Frustrating spins 1/2 and 1 on a centred wheel with 9 spokes

Sites 1…9 have spin s = 1/2; site 10 has spin s = 1. H = Σ J Sᵢ·Sⱼ over 18 bonds:
J = 3 on 1–10, 2–10, 3–10, 4–10, 5–10, 6–10, 7–10, 8–10, 9–10
J = −1 on 1–9, 3–4, 6–7
J = x on 1–2, 2–3, 4–5, 5–6, 7–8, 8–9
As x rises from 0, bound the first point x* at which the ground state's total spin changes.

Bounds are rounded outwards (lower ones down, upper ones up), and the intercepts and slopes of the states' lines are rounded up. Percentages come from the printed bounds.

Write H = A + xB. For x ≤ 0, Lieb–Mattis applies to the sublattices {1…9} and {10}, of spins 9×1/2 = 9/2 and 1, so S = 7/2. Let E be the lowest energy with S = 7/2, and F that of the other 5 sectors. Certified diagonalization (<0.1 s) gives, at x = 0:
S | multiplets | energy ≥ | slope ⟨B⟩ ≤
1/2 | 90 | −8.251 | −2.193
3/2 | 117 | −11.251 | −1.280
5/2 | 83 | −14.251 | 0.001
7/2 | 36 | −17.251 | 1.501
9/2 | 9 | −3.751 | 1.501
11/2 | 1 | 12.749 | 1.501

Split B into solvable pieces, with S(…) summing spins:
  S₂·S(1,3) ≥ −(1/2)×(1 + 1) = −1; likewise S₅·S(4,6) and S₈·S(7,9)
So B ≥ −3×1 = −3. By Weyl, F ≥ −14.251 − 3x while E's state at x = 0 gives E ≤ −17.249 + 1.501x, so x* ≥ 2.998/4.501 ≥ 0.666.

E and F are concave, so they lie above their chords and below their states' lines ⟨A⟩ + x⟨B⟩. The spin holds while one of E's lines is under F's chords, and has changed once one of F's lines is under E's chords. A coarse scan first finds the spin changed at x = 3, so start there.
x = 3: E ≥ −12.751 with line −17.249 + 1.501x, and F ≥ −16.889 (S = 1/2) with line −7.936 − 2.983x.
  −17.249 + 1.501x minus F's chord is −2.998 at 0 and 4.143 at 3, so x* ≥ 3×2.998/7.141 ≥ 1.25.
  S = 5/2's line from x = 0, −14.249 + 0.001x, minus E's chord is 3.002 at 0 and −1.495 at 3, so x* ≤ 3×3.002/4.497 ≤ 2.01.
x = 1.5: E ≥ −15.001 with line −17.249 + 1.501x, and F ≥ −14.251 (S = 5/2) with line −14.249 + 0.001x.
  [0, 1.5] is safe: at worst, at 1.5, −14.997 < −14.251.
  −17.249 + 1.501x minus F's chord is −0.7465 at 1.5 and 4.143 at 3, so x* ≥ 1.5 + 1.5×0.7465/4.8895 ≥ 1.72.
x = 2.1: E ≥ −14.101 with line −17.249 + 1.501x, and F ≥ −14.293 (S = 3/2) with line −11.167 − 1.488x.
  −17.249 + 1.501x minus F's chord is −0.7465 at 1.5 and 0.1961 at 2.1, so x* ≥ 1.5 + 0.6×0.7465/0.9426 ≥ 1.975.
x = 1.99: E ≥ −14.2651 with line −17.2499 + 1.5001x, and F ≥ −14.2501 (S = 5/2) with line −14.2499 + 0.0001x.
  [1.5, 1.99] is safe: at worst, at 1.99, −14.264 < −14.251.
  −17.2499 + 1.5001x minus F's chord is −0.014601 at 1.99 and 0.19331 at 2.1, so x* ≥ 1.99 + 0.11×0.014601/0.207911 ≥ 1.9977.
  −14.2499 + 0.0001x minus E's chord is 0.015399 at 1.99 and −0.14869 at 2.1, so x* ≤ 1.99 + 0.11×0.015399/0.164089 ≤ 2.0004.

So 1.9977 ≤ x* ≤ 2.0004. The width is 0.14% of the lower end, and Weyl's bound reached 33% of that end. To first order in x, S = 5/2 would cross at (−14.251 + 17.251)/(1.501 − 0.001) ≈ 2.00. Classical spins start to cant near 2.00. Further diagonalization finds a ground state with S = 5/2 at x = 2.01; S = 1/2 at x = 3, 5 and 10.